Ground-state bootstrap of two planar rotors with gear-like coupling

The angles φⱼ have period 2π, and nⱼ = −i ∂/∂φⱼ has no cut-off. H = n₁² + n₂² + V, with
  V = −2 cos 2φ₁ − 2 cos(φ₁ + φ₂) − 2 cos 2φ₂.
Bound the ground energy E₀ on both sides.

Bounds are rounded outwards (lower ones down, upper ones up). Gaps and growth factors come from the printed numbers.

The ground state is invariant under (φ₁, φ₂) → (−φ₁, −φ₂), (φ₁, φ₂) → (φ₁ + π, φ₂ + π) and (φ₁, φ₂) → (φ₂, φ₁). For an angle θ, write i[H, θ] = 2κm with [θ, m] = i, and V′ = i[m, V]. The stationarity of m sin tθ is the recursion 2κt⟨m cos tθ m⟩ = ⟨V′ sin tθ⟩ − ½κt³⟨cos tθ⟩. For instance, at t = 1:
  θ = 2φ₁: κ = 4, m = 0.5n₁, V′ = 2 sin 2φ₁ + sin(φ₁ + φ₂)
    ⟨m cos θ m⟩ = (2 − 4⟨cos 2φ₁⟩ + ⟨cos(φ₁ − φ₂)⟩ − 2⟨cos 4φ₁⟩ − ⟨cos(3φ₁ + φ₂)⟩)/16
  θ = φ₁ + φ₂: κ = 2, m = 0.5n₁ + 0.5n₂, V′ = 2 sin 2φ₁ + 2 sin(φ₁ + φ₂) + 2 sin 2φ₂
    ⟨m cos θ m⟩ = 0.25 − 0.25⟨cos(φ₁ + φ₂)⟩ + 0.5⟨cos(φ₁ − φ₂)⟩ − 0.25⟨cos(3φ₁ + φ₂)⟩ − 0.25⟨cos(2φ₁ + 2φ₂)⟩ − 0.25⟨cos(φ₁ + 3φ₂)⟩

For a real periodic F, H is the local energy ε = (H exp F)/exp F plus a positive form in the operators ∂ⱼ − ∂ⱼF. Take
  F = 0.37 cos 2φ₁ + 0.27 cos(φ₁ + φ₂) + 0.37 cos 2φ₂
  ∂₁F = −0.74 sin 2φ₁ − 0.27 sin(φ₁ + φ₂)
  ∂₂F = −0.27 sin(φ₁ + φ₂) − 0.74 sin 2φ₂
  ε = −0.6205 − 0.52 cos 2φ₁ − 1.46 cos(φ₁ + φ₂) − 0.3996 cos(φ₁ − φ₂) − 0.52 cos 2φ₂ + 0.2738 cos 4φ₁ + 0.1998 cos(3φ₁ + φ₂) + 0.0729 cos(2φ₁ + 2φ₂) + 0.1998 cos(φ₁ + 3φ₂) + 0.2738 cos 4φ₂
A sum of squares proves ε ≥ −2.81, so E₀ ≥ −2.81. With more harmonics,
  F = 0.43 cos 2φ₁ + 0.31 cos(φ₁ + φ₂) + 0.07 cos(φ₁ − φ₂) + 0.43 cos 2φ₂ − 0.02 cos 4φ₁ − 0.02 cos 4φ₂
  ε = −0.847 − 0.2112 cos 2φ₁ − 1.5004 cos(φ₁ + φ₂) − 0.3932 cos(φ₁ − φ₂) − 0.2112 cos 2φ₂ + 0.0498 cos 4φ₁ + 0.2722 cos(3φ₁ + φ₂) + 0.085 cos(3φ₁ − φ₂) + 0.0961 cos(2φ₁ + 2φ₂) + 0.0049 cos(2φ₁ − 2φ₂) + 0.2722 cos(φ₁ + 3φ₂) + 0.085 cos(φ₁ − 3φ₂) + 0.0498 cos 4φ₂ − 0.0688 cos 6φ₁ − 0.0248 cos(5φ₁ + φ₂) − 0.0056 cos(5φ₁ − φ₂) − 0.0248 cos(φ₁ + 5φ₂) − 0.0056 cos(φ₁ − 5φ₂) − 0.0688 cos 6φ₂ + 0.0032 cos 8φ₁ + 0.0032 cos 8φ₂
Now ε ≥ −2.49, so E₀ ≥ −2.49.

At level L, an operator O combines products of up to L of V's exponentials, and of up to L − 1 with one nⱼ. Every state has ⟨O†O⟩ ≥ 0, and the ground state is stationary and has ⟨O†[H, O]⟩ ≥ 0 too. The least and greatest ⟨H⟩ that they allow bound E₀, by exactly checked semidefinite duals. The gap is from the lower bound to the best trial energy, relative to the energy gained from V, −E₀ ≈ 2.09.

L | operators | lower, from ⟨O†O⟩ alone | lower | upper | gap | seconds
1 | 9 | −2.50 | −2.43 | none | 0.16 | 0.06
2 | 35 | −2.123 | −2.0995 | 0.93 | 0.0042 | 0.2
3 | 85 | −2.0937 | −2.0907123 | 0.66 | 4.7×10⁻⁶ | 1

Trial states give E₀ ≤ −2.038 (a product state) and E₀ ≤ −2.0907025 (all |nⱼ| ≤ 15). With constraints left out at level 2:

restriction | lower | distance from the best trial energy grows by
no exponential multiplies an nⱼ | −2.175 | ×9.6
only multiples of one term's angle | −2.138 | ×5.4
⟨O†[H, O]⟩ ≥ 0 only at level 1, stationarity kept | −2.119 | ×3.2
no new operator uses 2φ₁ or 2φ₂ | −2.31 | ×25
no new operator uses φ₁ + φ₂ | −2.154 | ×7.2

The constraints bound other means too. The last two columns are uncertified.

mean of | certified at level 2, with ⟨H⟩ ≤ the trial energy | an optimum of ⟨O†O⟩ ≥ 0 at level 1 | product state
cos(φ₁ + φ₂) | [0.736, 0.769] | 0.78 | 0.74
cos 2φ₁ | [0.527, 0.555] | 0.56 | 0.56
n₁² | [0.753, 0.830] | 0.65 | 0.84
n₁n₂ | [0.101, 0.140] | 0.11 | 0 within 10⁻⁴

Second-order perturbation theory gives −2.0000, which is provably too high. The harmonic approximation min V + ½Σω, with min V ≈ −6 and ω ≈ 4, 4.90, gives −1.55, which is provably too high.